What does it cost to align the spins of Sm²³⁺?

Sm²³⁺ (yttrium-like samarium) has 39 electrons and a fixed nucleus, with H = Σᵢ(−½∇ᵢ² − 62/rᵢ) + W (continuum, nonrelativistic, atomic units), where W sums 1/rᵢⱼ over 741 pairs. Bound the lowest energy E(S) at total spin S = 1/2, 7/2, 13/2, 19/2, 23/2, 29/2, 37/2 and 39/2, and compare it with the ground state's, E₀.

Bounds, including those on the percentage cost of full polarization, are rounded outwards (lower ones down, upper ones up). Gaps and percentages come from the printed numbers.

The Hartree–Fock determinant [Kr] 4d³ ⁴F gives E₀ ≤ −9805. A multiplet of spin S or more has a component with 39/2 + S electrons up and 39/2 − S down, which fill levels separately. Without W, shell n holds n² of each at −1922/n²:

S | up, by shell | down, by shell | Σ 1/(2n²) | E(S) ≥
1/2 | 1 + 4 + 9 + 6 | 1 + 4 + 9 + 5 | 107/32 | −12854
7/2 | 1 + 4 + 9 + 9 | 1 + 4 + 9 + 2 | 107/32 | −12854
13/2 | 1 + 4 + 9 + 12 | 1 + 4 + 8 | 239/72 | −12760
19/2 | 1 + 4 + 9 + 15 | 1 + 4 + 5 | 935/288 | −12480
23/2 | 1 + 4 + 9 + 16 + 1 | 1 + 4 + 3 | 239/75 | −12250
29/2 | 1 + 4 + 9 + 16 + 4 | 1 + 4 | 77/25 | −11840
37/2 | 1 + 4 + 9 + 16 + 8 | 1 | 133/50 | −10226
39/2 | 1 + 4 + 9 + 16 + 9 | 0 | 109/50 | −8380

This already excludes S = 39/2 for the ground state. Smearing the 39 electrons to Gaussians of width s lowers their repulsion, and their difference from a screening charge (charges q shaped like exp(−r²/a²)) has a positive Coulomb energy. Dropping that square gives Onsager's inequality W ≥ Σᵢu(rᵢ) − D, with u(r) = maxₛ[Σq erf(r/√(a² + s²))/r − 1/(√(2π)s)] and D = ΣΣqq′/√(π(a² + a′²)). That leaves independent electrons, whose lowest levels we add up. In −½∇² − 62/r + u with no condition on the spin, (q, a) = (1.7, 0.024), (5.7, 0.068), (16.6, 0.18), (15, 0.47) gives D ≤ 2744.79 and, per electron, the lower bounds 1s² −1665.70, 2s² −289.05, 2p⁶ −277.24, 3s² −84.21, 3p⁶ −78.80, 3d¹⁰ −68.49, 4s² −34.60, 4p⁶ −32.35, 4d³ −28.27, so E₀ ≥ −7247.17 − 2744.79 ≥ −9992.

Refitting the screening for each S, and taking a determinant of that spin, brackets each excitation energy:

S | determinant | E(S) ≤ | E(S) ≥ | E(S) − E₀
1/2 | [Kr] 4d³ | −9804 | −9992 | 0 to 188
7/2 | [Ar] 3d¹⁰ 4s² 4p⁴ 4d⁵ | −9797 | −9984 | 0 to 195
13/2 | [Ar] 3d⁹ 4s 4p³ 4d⁵ 4f³ | −9736 | −9918 | 0 to 256
19/2 | [Ar] 3d⁶ 4s 4p³ 4d⁵ 4f⁶ | −9603 | −9775 | 30 to 389
23/2 | [Ne] 3s² 3p⁵ 3d⁵ 4s 4p³ 4d⁵ 4f⁷ 5s | −9494 | −9660 | 145 to 498
29/2 | [Ne] 3s 3p³ 3d⁵ 4s 4p³ 4d⁵ 4f⁷ 5s 5p³ | −9295 | −9447 | 358 to 697
37/2 | 1s² 2s 2p³ 3s 3p³ 3d⁵ 4s 4p³ 4d⁵ 4f⁷ 5s 5p³ 5d⁴ | −8154 | −8266 | 1539 to 1838
39/2 | 1s 2s 2p³ 3s 3p³ 3d⁵ 4s 4p³ 4d⁵ 4f⁷ 5s 5p³ 5d⁵ | −6455 | −6544 | 3261 to 3537

Here are the certificates for four of these rows. For S = 13/2, (q, a) = (1.7, 0.024), (6.2, 0.069), (16.2, 0.19), (14.8, 0.47) and D ≤ 2704.95 (the unrounded sum of self-energies near 48.0, 222, 551, 186 and cross terms near 163, 162, 60.3, 561, 218, 534). For S = 19/2, (q, a) = (1.7, 0.024), (6.3, 0.07), (13.3, 0.19), (17.5, 0.46) and D ≤ 2542.66 (the unrounded sum of self-energies near 48.0, 226, 371, 266 and cross terms near 163, 133, 72.9, 467, 267, 528). For S = 29/2, (q, a) = (2.1, 0.026), (7.5, 0.081), (11.4, 0.22), (17.7, 0.54) and D ≤ 2296.58 (the unrounded sum of self-energies near 67.7, 277, 236, 231 and cross terms near 209, 122, 77.6, 412, 274, 390). For S = 39/2, (q, a) = (2, 0.04), (6.7, 0.12), (16.1, 0.31), (14.2, 0.71) and D ≤ 1765.09 (the unrounded sum of self-energies near 39.9, 149, 334, 113 and cross terms near 120, 116, 45.1, 366, 149, 333). Lower bounds on the filled levels:

subshell | S = 13/2 | S = 19/2 | S = 29/2 | S = 39/2
1s | 1↑ 1↓ −1667.35 | 1↑ 1↓ −1676.62 | 1↑ 1↓ −1688.22 | 1↑ −1752.90
2s | 1↑ 1↓ −290.92 | 1↑ 1↓ −298.30 | 1↑ 1↓ −308.72 | 1↑ −340.49
2p | 3↑ 3↓ −279.11 | 3↑ 3↓ −286.91 | 3↑ 3↓ −297.66 | 3↑ −334.33
3s | 1↑ 1↓ −85.04 | 1↑ 1↓ −88.78 | 1↑ −95.64 | 1↑ −108.05
3p | 3↑ 3↓ −79.70 | 3↑ 3↓ −83.68 | 3↑ −90.83 | 3↑ −104.52
3d | 5↑ 4↓ −69.64 | 5↑ 1↓ −74.26 | 5↑ −82.16 | 5↑ −97.52
4s | 1↑ −34.90 | 1↑ −36.06 | 1↑ −39.01 | 1↑ −43.64
4p | 3↑ −32.66 | 3↑ −33.85 | 3↑ −36.85 | 3↑ −41.78
4d | 5↑ −28.60 | 5↑ −29.86 | 5↑ −33.01 | 5↑ −38.17
4f | 3↑ −23.58 | 6↑ −24.80 | 7↑ −28.26 | 7↑ −33.08
5s | empty | empty | 1↑ −20.31 | 1↑ −21.96
5p | empty | empty | 3↑ −19.31 | 3↑ −21.04
5d | empty | empty | empty | 5↑ −19.28

So E(13/2) ≥ −7212.86 − 2704.95 ≥ −9918, E(19/2) ≥ −7232.21 − 2542.66 ≥ −9775, E(29/2) ≥ −7149.44 − 2296.58 ≥ −9447 and E(39/2) ≥ −4778.46 − 1765.09 ≥ −6544. As −9775 > −9805, every ground state of Sm²³⁺ has S ≤ 17/2. S = 13/2 is not excluded: its determinant is 69 above the best one, but its gap is 182. Between neighbouring rows the bounds prove E(23/2) < E(29/2), E(29/2) < E(37/2) and E(37/2) < E(39/2).

Each gap, split by evaluating the steps in the determinant, against its exchange energy X (uncertified):

S | gap | smearing loss | dropped square | the rest | X | gap/X
1/2 | 188 | 83 | 103 | 2 | 199 | 0.94
7/2 | 187 | 81 | 104 | 2 | 200 | 0.94
13/2 | 182 | 79 | 101 | 2 | 200 | 0.91
19/2 | 172 | 75 | 95 | 2 | 196 | 0.88
23/2 | 166 | 71 | 92 | 3 | 194 | 0.86
29/2 | 152 | 64 | 85 | 3 | 191 | 0.80
37/2 | 112 | 46 | 64 | 2 | 174 | 0.64
39/2 | 89 | 33 | 55 | 1 | 159 | 0.56

From S = 1/2 to 39/2 the antiparallel pairs, which no Fermi hole keeps apart, go from 380 to 0, and the smearing loss from 42% to 21% of X. Full polarization costs between 33.2% and 35.4% of the total binding energy.